Bottom of the lowest band, from local energies, in a body-centred cubic lattice with space group I432

A particle in the infinite continuum has H = −∇² + V, where

V = 1.5 C₁
C₁ = sin 3x sin 2y sin z − sin 3x sin y sin 2z + cyclic

Lengths are in units of a/2π and energies of (2πħ/a)²/2m, for a cube of side a. Reciprocal vectors G = (h, j, l) have integer entries with h + j + l even, and |G|² = h² + j² + l². Bound the least energy E₀, which is measured from V's mean. “+ cyclic” adds the two images, under x → y → z → x, of all the terms before it in its sum.

Bounds and percentage ranges are rounded outwards (lower limits down, upper ones up). Percentages come from the printed numbers.

Term by term V ≥ −(1.5×6) = −9, and subdividing the cell proves V ≥ v = −4.47. To improve on E₀ ≥ −4.47, write H = (∇ + ∇S)†·(∇ + ∇S) + ε, with S real and periodic. Here ε = V + ∇²S − |∇S|² is the local energy of exp(−S). The first term is nonnegative and annihilates exp(−S), so min ε ≤ E₀ ≤ max ε (Barta).

Build S from C₁. Each symmetrized wave C below has −∇²C = tC, so its coefficient in ∇Cᵢ·∇Cⱼ is that in CᵢCⱼ times (tᵢ + tⱼ − t)/2.

wave | t | size at most
C₁ | 14 | 6
C₂ = cos(x + y) + cos(x − y) + cyclic | 2 | 6
C₃ = cos 2x + cos 2y + cos 2z | 4 | 3
C₄ = cos 2x cos y cos z + cyclic | 6 | 3
C₅ = cos(2x + 2y) + cos(2x − 2y) + cyclic | 8 | 6
C₆ = cos 3x cos y + cos 3x cos z + cyclic | 10 | 6
C₇ = cos 3x cos 2y cos z + cos 3x cos y cos 2z + cyclic | 14 | 6
C₈ = cos 4x + cos 4y + cos 4z | 16 | 3
C₉ = cos 4x cos y cos z + cyclic | 18 | 3
C₁₀ = cos(3x + 3y) + cos(3x − 3y) + cyclic | 18 | 6
C₁₁ = cos 4x cos 2y + cos 4x cos 2z + cyclic | 20 | 6
C₁₂ = cos 4x cos 2y cos 2z + cyclic | 24 | 3
C₁₃ = cos 5x cos y + cos 5x cos z + cyclic | 26 | 6
C₁₄ = cos 4x cos 3y cos z + cos 4x cos y cos 3z + cyclic | 26 | 6
C₁₅ = cos 5x cos 2y cos z + cos 5x cos y cos 2z + cyclic | 30 | 6
C₁₆ = cos(4x + 4y) + cos(4x − 4y) + cyclic | 32 | 6
C₁₇ = cos 6x + cos 6y + cos 6z | 36 | 3
C₁₈ = cos 4x cos 4y cos 2z + cyclic | 36 | 3
C₁₉ = cos 6x cos y cos z + cyclic | 38 | 3
C₂₀ = cos 5x cos 3y cos 2z + cos 5x cos 2y cos 3z + cyclic | 38 | 6
C₂₁ = cos 6x cos 2y + cos 6x cos 2z + cyclic | 40 | 6
C₂₂ = cos 5x cos 4y cos z + cos 5x cos y cos 4z + cyclic | 42 | 6
C₂₃ = cos 6x cos 3y cos z + cos 6x cos y cos 3z + cyclic | 46 | 6
C₂₄ = cos 4x cos 4y cos 4z | 48 | 1
C₂₅ = cos(5x + 5y) + cos(5x − 5y) + cyclic | 50 | 6
C₂₆ = cos 5x cos 4y cos 3z + cos 5x cos 3y cos 4z + cyclic | 50 | 6
C₂₇ = cos 6x cos 4y + cos 6x cos 4z + cyclic | 52 | 6
C₂₈ = cos 6x cos 3y cos 3z + cyclic | 54 | 3
C₂₉ = cos 5x cos 5y cos 2z + cyclic | 54 | 3
C₃₀ = cos 6x cos 4y cos 2z + cos 6x cos 2y cos 4z + cyclic | 56 | 6

C₁² = 3/4 − (1/4) C₂ − (1/4) C₃ + (3/4) C₄ − (1/8) C₅ + (1/4) C₆ − (1/4) C₇ − (1/4) C₈ − (1/2) C₉ − (1/8) C₁₀ + (3/8) C₁₁ + (1/4) C₁₂ + (1/4) C₁₃ + (1/4) C₁₄ − (1/2) C₁₅ − (1/8) C₁₆ − (1/4) C₁₇ − (1/2) C₁₈ + (1/4) C₁₉ + (1/4) C₂₀ + (1/8) C₂₁ + (1/4) C₂₂ − (1/4) C₂₃ + (3/4) C₂₄ − (1/8) C₂₅ − (1/4) C₂₆ + (1/8) C₂₇ + (1/4) C₂₈ + (1/4) C₂₉ − (1/8) C₃₀, so |∇C₁|² = 21/2 − (13/4) C₂ − 3 C₃ + (33/4) C₄ − (5/4) C₅ + (9/4) C₆ − (7/4) C₇ − (3/2) C₈ − (5/2) C₉ − (5/8) C₁₀ + (3/2) C₁₁ + (1/2) C₁₂ + (1/4) C₁₃ + (1/4) C₁₄ + (1/2) C₁₅ + (1/4) C₁₆ + C₁₇ + 2 C₁₈ − (5/4) C₁₉ − (5/4) C₂₀ − (3/4) C₂₁ − (7/4) C₂₂ + (9/4) C₂₃ − (15/2) C₂₄ + (11/8) C₂₅ + (11/4) C₂₆ − (3/2) C₂₇ − (13/4) C₂₈ − (13/4) C₂₉ + (7/4) C₃₀

For S = s₁C₁, ε has mean −10.5 s₁², and its terms include C₁ times 1.5 − 14 s₁.

The coefficient 3/28 would make ∇²S cancel V. Tuned for a term-by-term estimate, S = 0.1 C₁ gives
ε = −0.105 + 0.1 C₁ + 0.0325 C₂ + 0.03 C₃ − 0.0825 C₄ + 0.0125 C₅ − 0.0225 C₆ + 0.0175 C₇ + 0.015 C₈ + 0.025 C₉ + 0.00625 C₁₀ − 0.015 C₁₁ − 0.005 C₁₂ − 0.0025 C₁₃ − 0.0025 C₁₄ − 0.005 C₁₅ − 0.0025 C₁₆ − 0.01 C₁₇ − 0.02 C₁₈ + 0.0125 C₁₉ + 0.0125 C₂₀ + 0.0075 C₂₁ + 0.0175 C₂₂ − 0.0225 C₂₃ + 0.075 C₂₄ − 0.01375 C₂₅ − 0.0275 C₂₆ + 0.015 C₂₇ + 0.0325 C₂₈ + 0.0325 C₂₉ − 0.0175 C₃₀.
The waves add up to at most 2.9850 in size, so E₀ ≥ −3.090.

Tuned for the true minimum, S = 0.099 C₁ gives
ε = −0.1029105 + 0.114 C₁ + 0.03185325 C₂ + 0.029403 C₃ − 0.08085825 C₄ + 0.01225125 C₅ − 0.02205225 C₆ + 0.01715175 C₇ + 0.0147015 C₈ + 0.0245025 C₉ + 0.006125625 C₁₀ − 0.0147015 C₁₁ − 0.0049005 C₁₂ − 0.00245025 C₁₃ − 0.00245025 C₁₄ − 0.0049005 C₁₅ − 0.00245025 C₁₆ − 0.009801 C₁₇ − 0.019602 C₁₈ + 0.01225125 C₁₉ + 0.01225125 C₂₀ + 0.00735075 C₂₁ + 0.01715175 C₂₂ − 0.02205225 C₂₃ + 0.0735075 C₂₄ − 0.013476375 C₂₅ − 0.02695275 C₂₆ + 0.0147015 C₂₇ + 0.03185325 C₂₈ + 0.03185325 C₂₉ − 0.01715175 C₃₀.
Subdivision proves −0.625 ≤ ε ≤ 0.34 everywhere.

Since min ε is concave in S, it can be maximized numerically, and then proved by subdivision. The listed waves join S in order of their terms' sizes in the last ε above. The shortfall is measured from the upper end of −0.1253 ≤ E₀ ≤ −0.1252, which Ritz's method and a Schur complement give in 526 fully symmetric functions (the ground state is positive, so it has that symmetry).

waves in S | rounded coefficient of C₁ | E₀ ≥ | relative shortfall | time
C₁ | 0.100 | −0.625 | 399% | 1.2 s
+ C₂, C₄ | 0.10 | −0.471 | 276% | 0.4 s
+ C₆, C₂₃, C₂₆ | 0.10 | −0.381 | 204% | 0.7 s
+ C₇, C₂₂, C₂₈, C₂₉, C₃₀ | 0.10 | −0.325 | 160% | 0.8 s
+ C₃, C₅, C₈, C₉, C₁₀, C₁₁, C₁₂, C₁₃, C₁₄, C₁₅, C₁₆, C₁₇, C₁₈, C₁₉, C₂₀, C₂₁, C₂₄, C₂₅, C₂₇ | 0.11 | −0.154 | 23% | 1.5 s

Add one wave to C₁ and optimize again, for six of the 29 others. C₂ with a rounded coefficient of 0.046 gives E₀ ≥ −0.556 (removing 14% of the shortfall), C₄ with −0.056 gives −0.505 (24%), C₆ with −0.0061 gives −0.559 (13%), C₇ with 0.0034 gives −0.565 (12%), C₂₃ with −0.0026 gives −0.514 (22%) and C₂₆ with −0.0018 gives −0.518 (21%).

Second-order perturbation theory gives −1.5²×(3/4)/14 ≈ −0.120536, which is provably too high, by 3.7% to 3.9% of |E₀|.